Two-electron density-matrix bounds for AlF₂, (9e, 8o)

The model geometry is C2v, with these bond lengths in Å: each Al–F 1.66. Angle: F1–Al–F2 119°. H is the Coulomb Hamiltonian of 9 electrons in the 8 natural orbitals of a ²A₁ CASSCF/def2-SVP solution, with 11 inner orbitals (6 a₁, 1 b₁, 4 b₂) kept full. This finite model is defined by its integrals in double precision, and its lower bounds say nothing about the continuum.

Orbitals (C2v labels; main atomic weights; outer means beyond the valence shells):
1 (b₁): π(Al–F); F 2p 92%
2 (a₂): nonbonding π; F 2p 99%
3 (a₁): σ(Al–F); F 2p 77%, Al 3s 13%
4 (b₂): σ(Al–F); F 2p 85%
5 (a₁): on Al; Al 3s 60%, Al 3p 32%
6 (a₁), 7 (b₁): partly outer F p
8 (b₂): outer F p

The determinant Φ with occupations |22221000⟩ and unpaired spins up lies at −440.6682 hartree. E is H's lowest doublet eigenvalue, in millihartree (mEh) from there, and −E will be called the correlation energy. How closely does each positivity condition bound E, and what does it forbid?

Energy bounds are rounded outwards (lower ones down, upper ones up). The gaps and percentages that follow come from the printed numbers, and are rounded down where marked ≥.

⟨H⟩ is linear in the one- and two-electron density matrices (the moments), so its minimum under conditions that every state obeys is a lower bound, here certified in interval arithmetic. The minimizing moments are called the optimum. With annihilators a, occupations n = a†a and their total N, ⟨B†B⟩ ≥ 0 for any linear combination B of monomials aa (D), a†a† (Q) or a†a (G). For aaa (T1) or a†aa (T2), the three-electron terms cancel in ⟨B†B + BB†⟩ ≥ 0. With S_z = S = 1/2, the sum rules are ⟨X(N↑ − 5)⟩ = ⟨X(N↓ − 4)⟩ = ⟨XS₊⟩ = 0 for X = 1 or a†a. They fix 10 ↑↑, 20 ↑↓ and 6 ↓↓ electron pairs, and 3, 12 and 6 hole pairs. The 804 distinct moments fill blocks of these sizes.
operators | A₁ | A₂ | B₁ | B₂
D, Q, ΔS_z = 0 | 18 | 14 | 16 | 16
D, Q, ΔS_z = ±1 | 5 | 7 | 8 | 8
G, ΔS_z = 0 | 36 | 28 | 32 | 32
G, ΔS_z = ±1 | 18 | 14 | 16 | 16
T1, ΔS_z = ±1/2 | 54 | 58 | 56 | 56
T1, ΔS_z = ±3/2 | 11 | 17 | 14 | 14
T2, ΔS_z = ±1/2 | 186 | 182 | 184 | 184
T2, ΔS_z = ±3/2 | 54 | 58 | 56 | 56

H couples Φ by V = 192 mEh to a function with occupations |22111101⟩ that lies Δ = 3542 above it, so those two alone reach about Δ/2 − √(V² + Δ²/4) = −10. Full CI (594 ²A₁ functions) gives a state Ψ with the leading weights |22221000⟩ 0.978, |22111101⟩ 0.0044, |21211110⟩ 0.0027, |12121110⟩ 0.0019, |12211011⟩ 0.0019, |21121011⟩ 0.0016 and occupations 1.994, 1.992, 1.986, 1.984, 1.001, 0.016, 0.014, 0.013. Ψ proves E ≤ −63.7383 and is numerically exact, so a lower bound's gap to that is its own slack. Among cheaper upper bounds, CISD (72 functions) gives −62.23, CISDT (249 functions) gives −63.00 and CISDTQ (464 functions) gives −63.7304, with excitations counted by orbital occupations.

In the ladder, Pauli caps each spin orbital at one electron. An eigenvalue is the least value of a condition's mean square over B with coefficients of norm 1, and the last column has those below −10⁻⁵ of the next two conditions, at each optimum.
conditions | E ≥ | gap | gap over −E | seconds | eigenvalues
D | −11962 | 11898.2617 | 18667% | 0.4 | Q −3.5, G −16
D+Pauli | −8596 | 8532.2617 | 13386% | 0.5 | Q −1.0, G −6.5
DQ | −213.9 | 150.1617 | 236% | 0.5 | G −0.21, T1 −0.066
DG | −73.15 | 9.4117 | 15% | 0.7 | Q −0.0065, T1 −0.0062
DQG | −69.09 | 5.3517 | 8.4% | 0.7 | T1 −0.0027, T2 −0.0061
DQG+T1 | −65.417 | 1.6787 | 2.6% | 1.6 | T2 −0.0022
DQG+T2 | −63.7913 | 0.0530 | 0.083% | 11 | –
DQG+T1+T2 | −63.7912 | 0.0529 | 0.083% | 16 | –

D alone lets orbital 4 [σ(Al–F)] hold 4.04 electrons, and Pauli closes 28% of the D gap.

The D+Pauli optimum violates Q, for example on orbital 2 [nonbonding π]. For B = a†₂↑a†₂↓, B†B = (1−n₂↑)(1−n₂↓) = 1 − n₂↑ − n₂↓ + n₂↑n₂↓ has the mean 0.001 in Ψ, but −0.998 in that optimum. In all, Q closes 98% of the D+Pauli gap. Imposing this inequality alone gains next to nothing.

The DQ optimum violates G, for example on orbitals 6 [partly outer F p] and 8 [outer F p]. Take B₁ = a†₈↓a₆↑ and B₂ = a†₆↓a₈↑.
rounded mean of | Ψ | DQ
B₁†B₁ = n₆↑(1−n₈↓) = n₆↑ − n₆↑n₈↓ | 0.006 | 0.002
B₂†B₂ = (1−n₆↓)n₈↑ = n₈↑ − n₆↓n₈↑ | 0.004 | 0.000
B₁†B₂ = a†₆↑a₈↓a†₆↓a₈↑ = −a†₆↑a†₆↓a₈↓a₈↑ | −0.002 | −0.014
In the last column B₂ has a mean square of about zero, which by Cauchy–Schwarz leaves no room for such a cross term. For B = B₁ + B₂, ⟨B†B⟩ = 0.002 + 0.000 − 2×0.014 = −0.026, against 0.006 in Ψ. In all, G closes 96% of the DQ gap. Imposing this 2×2 block alone gives E ≥ −213.4, or 0.3% of the gain from G. All of G on these 2 orbitals gives E ≥ −210.3, or 2.5% of that gain.

The DG optimum violates Q, for example on orbitals 2 [nonbonding π] and 7 [partly outer F p]. Take B₁ = a†₇↑a†₇↓ and B₂ = a†₂↑a†₂↓.
rounded mean of | Ψ | DG
B₁†B₁ = (1−n₇↑)(1−n₇↓) = 1 − n₇↑ − n₇↓ + n₇↑n₇↓ | 0.9886 | 0.9901
B₂†B₂ = (1−n₂↑)(1−n₂↓) = 1 − n₂↑ − n₂↓ + n₂↑n₂↓ | 0.0012 | 0.0004
B₁†B₂ = a₇↓a₇↑a†₂↑a†₂↓ = a†₂↑a†₂↓a₇↓a₇↑ | −0.0337 | −0.0534
In the last column the cross term's size exceeds the Cauchy–Schwarz limit √(0.9901×0.0004) = 0.0199. For B = B₁ + 12B₂, ⟨B†B⟩ = 0.9901 + 144×0.0004 − 24×0.0534 = −0.2339, against 0.3526 in Ψ. In all, Q closes 43% of the DG gap. Imposing this 2×2 block alone gives E ≥ −73.04, or 2.7% of the gain from Q. All of Q on these 2 orbitals gives E ≥ −73.01, or 3.4% of that gain.

The DQG optimum violates T1, for example on orbitals 1 [π(Al–F)], 2 [nonbonding π] and 7 [partly outer F p]. Take B₁ = a₂↓a₁↓a₁↑ and B₂ = a₇↓a₇↑a₂↓ (braces are anticommutators).
rounded mean of | Ψ | DQG
{B₁†, B₁} = n₁↑n₁↓n₂↓ + (1−n₁↑)(1−n₁↓)(1−n₂↓) = 1 − n₁↑ − n₁↓ − n₂↓ + n₁↑n₁↓ + n₁↑n₂↓ + n₁↓n₂↓ | 0.9909 | 0.9939
{B₂†, B₂} = n₂↓n₇↑n₇↓ + (1−n₂↓)(1−n₇↑)(1−n₇↓) | 0.0011 | 0.0000
{B₁†, B₂} = [n₂↓ + (1−n₂↓)]a†₁↑a†₁↓a₇↓a₇↑ = a†₁↑a†₁↓a₇↓a₇↑ | −0.0301 | −0.0393
In the last column B₂ has a mean square of about zero, which by Cauchy–Schwarz leaves no room for such a cross term. For B = B₁ + 16B₂, ⟨B†B + BB†⟩ = 0.9939 + 256×0.0000 − 32×0.0393 = −0.2637, against 0.3093 in Ψ. In all, T1 closes 69% of the DQG gap. Imposing this 2×2 block alone gives E ≥ −69.02, or 1.9% of the gain from T1. All of T1 on these 3 orbitals gives E ≥ −68.66, or 12% of that gain.

The DQG optimum violates T2, for example on orbitals 1 [π(Al–F)], 2 [nonbonding π] and 7 [partly outer F p]. Take B₁ = a†₁↑a₇↓a₁↓ and B₂ = a†₂↑a₇↓a₂↓.
rounded mean of | Ψ | DQG
{B₁†, B₁} = (1−n₁↑)n₁↓n₇↓ + n₁↑(1−n₁↓)(1−n₇↓) = n₁↑ − n₁↑n₁↓ − n₁↑n₇↓ + n₁↓n₇↓ | 0.0003 | 0.0002
{B₂†, B₂} = (1−n₂↑)n₂↓n₇↓ + n₂↑(1−n₂↓)(1−n₇↓) | 0.0002 | 0.0000
{B₁†, B₂} = [n₇↓ + (1−n₇↓)]a†₁↓a†₂↑a₂↓a₁↑ = a†₁↓a†₂↑a₂↓a₁↑ | −0.0001 | 0.0015
In the last column B₂ has a mean square of about zero, which by Cauchy–Schwarz leaves no room for such a cross term. For B = B₁ − B₂, ⟨B†B + BB†⟩ = 0.0002 + 0.0000 − 2×0.0015 = −0.0028, against 0.0007 in Ψ. In all, T2 closes 99.0% of the DQG gap. Imposing this 2×2 block alone gives E ≥ −68.96, or 2.5% of the gain from T2. All of T2 on these 3 orbitals gives E ≥ −68.67, or 7.9% of that gain.

The DQG+T1 optimum violates T2, for example on orbitals 1 [π(Al–F)], 2 [nonbonding π], 3, 4 [σ(Al–F)], 5 [on Al], 7 [partly outer F p] and 8 [outer F p]. Take B₁ = a†₈↑a₂↓a₁↓, B₂ = a†₄↑a₇↓a₂↓, B₃ = a†₃↑a₇↓a₁↓ and B₄ = a†₅↑a₇↓a₁↓.
rounded mean of | Ψ | DQG+T1
{B₁†, B₁} = n₁↓n₂↓(1−n₈↑) + (1−n₁↓)(1−n₂↓)n₈↑ = n₈↑ + n₁↓n₂↓ − n₁↓n₈↑ − n₂↓n₈↑ | 0.987643 | 0.987312
{B₂†, B₂} = n₂↓(1−n₄↑)n₇↓ + (1−n₂↓)n₄↑(1−n₇↓) | 0.000772 | 0.001227
{B₃†, B₃} = n₁↓(1−n₃↑)n₇↓ + (1−n₁↓)n₃↑(1−n₇↓) | 0.000732 | 0.001176
{B₄†, B₄} = n₁↓(1−n₅↑)n₇↓ + (1−n₁↓)n₅↑(1−n₇↓) | 0.000312 | 0.000871
{B₁†, B₂} = [n₂↓ + (1−n₂↓)]a†₁↓a†₄↑a₈↑a₇↓ = a†₁↓a†₄↑a₈↑a₇↓ | 0.023613 | 0.025792
{B₁†, B₃} = −[n₁↓ + (1−n₁↓)]a†₂↓a†₃↑a₈↑a₇↓ = −a†₂↓a†₃↑a₈↑a₇↓ | 0.022180 | 0.023134
{B₁†, B₄} = −[n₁↓ + (1−n₁↓)]a†₂↓a†₅↑a₈↑a₇↓ = −a†₂↓a†₅↑a₈↑a₇↓ | −0.009053 | −0.010313
{B₂†, B₃} = −[n₇↓ + (1−n₇↓)]a†₂↓a†₃↑a₄↑a₁↓ = −a†₂↓a†₃↑a₄↑a₁↓ | 0.000579 | 0.000011
{B₂†, B₄} = −[n₇↓ + (1−n₇↓)]a†₂↓a†₅↑a₄↑a₁↓ = −a†₂↓a†₅↑a₄↑a₁↓ | −0.000217 | −0.000080
{B₃†, B₄} = −[n₁↓n₇↓ − (1−n₁↓)(1−n₇↓)]a†₅↑a₃↑ = (1 − n₁↓ − n₇↓)a†₅↑a₃↑ | −0.000221 | −0.000116
For B = B₁ − 17B₂ − 16B₃ + 6B₄, the last column gives ⟨B†B + BB†⟩ = 0.987312 + 289×0.001227 + 256×0.001176 + 36×0.000871 − 34×0.025792 − 32×0.023134 − 12×0.010313 + 544×0.000011 + 204×0.000080 + 192×0.000116 = −0.022069, against 0.189813 in Ψ. In all, T2 closes 97% of the DQG+T1 gap. Imposing this 4×4 block alone gives E ≥ −65.415, or 0.1% of the gain from T2. All of T2 on these 7 orbitals gives E ≥ −65.196, or 14% of that gain.

The optima's moments, here and above, are uncertified. In this selection, n with no arrow counts both spins.
rounded mean of | Ψ | DQG+T1+T2 | DQG+T1 | DQG | DQ
n₁ | 1.994 | 1.993 | 1.992 | 1.990 | 1.952
n₂ | 1.992 | 1.992 | 1.991 | 1.989 | 1.956
n₃ | 1.986 | 1.986 | 1.986 | 1.985 | 1.962
n₄ | 1.984 | 1.984 | 1.983 | 1.982 | 1.956
n₅ | 1.001 | 1.001 | 1.004 | 1.007 | 1.041
n₆ | 0.016 | 0.017 | 0.018 | 0.020 | 0.046
n₇ | 0.014 | 0.014 | 0.013 | 0.014 | 0.048
n₈ | 0.013 | 0.013 | 0.013 | 0.014 | 0.038
a†₆↑a†₆↓a₄↓a₄↑ | −0.039 | −0.039 | −0.039 | −0.040 | −0.080
a†₆↑a†₆↓a₃↓a₃↑ | −0.036 | −0.036 | −0.037 | −0.040 | −0.087
a†₇↑a†₇↓a₂↓a₂↑ | −0.034 | −0.034 | −0.038 | −0.042 | −0.136

So −63.7912 ≤ E ≤ −63.7383. CISD provably holds at least 62.23/69.09 ≥ 90.0% of the correlation energy by DQG, and 62.23/63.7912 ≥ 97.5% by DQG+T1+T2.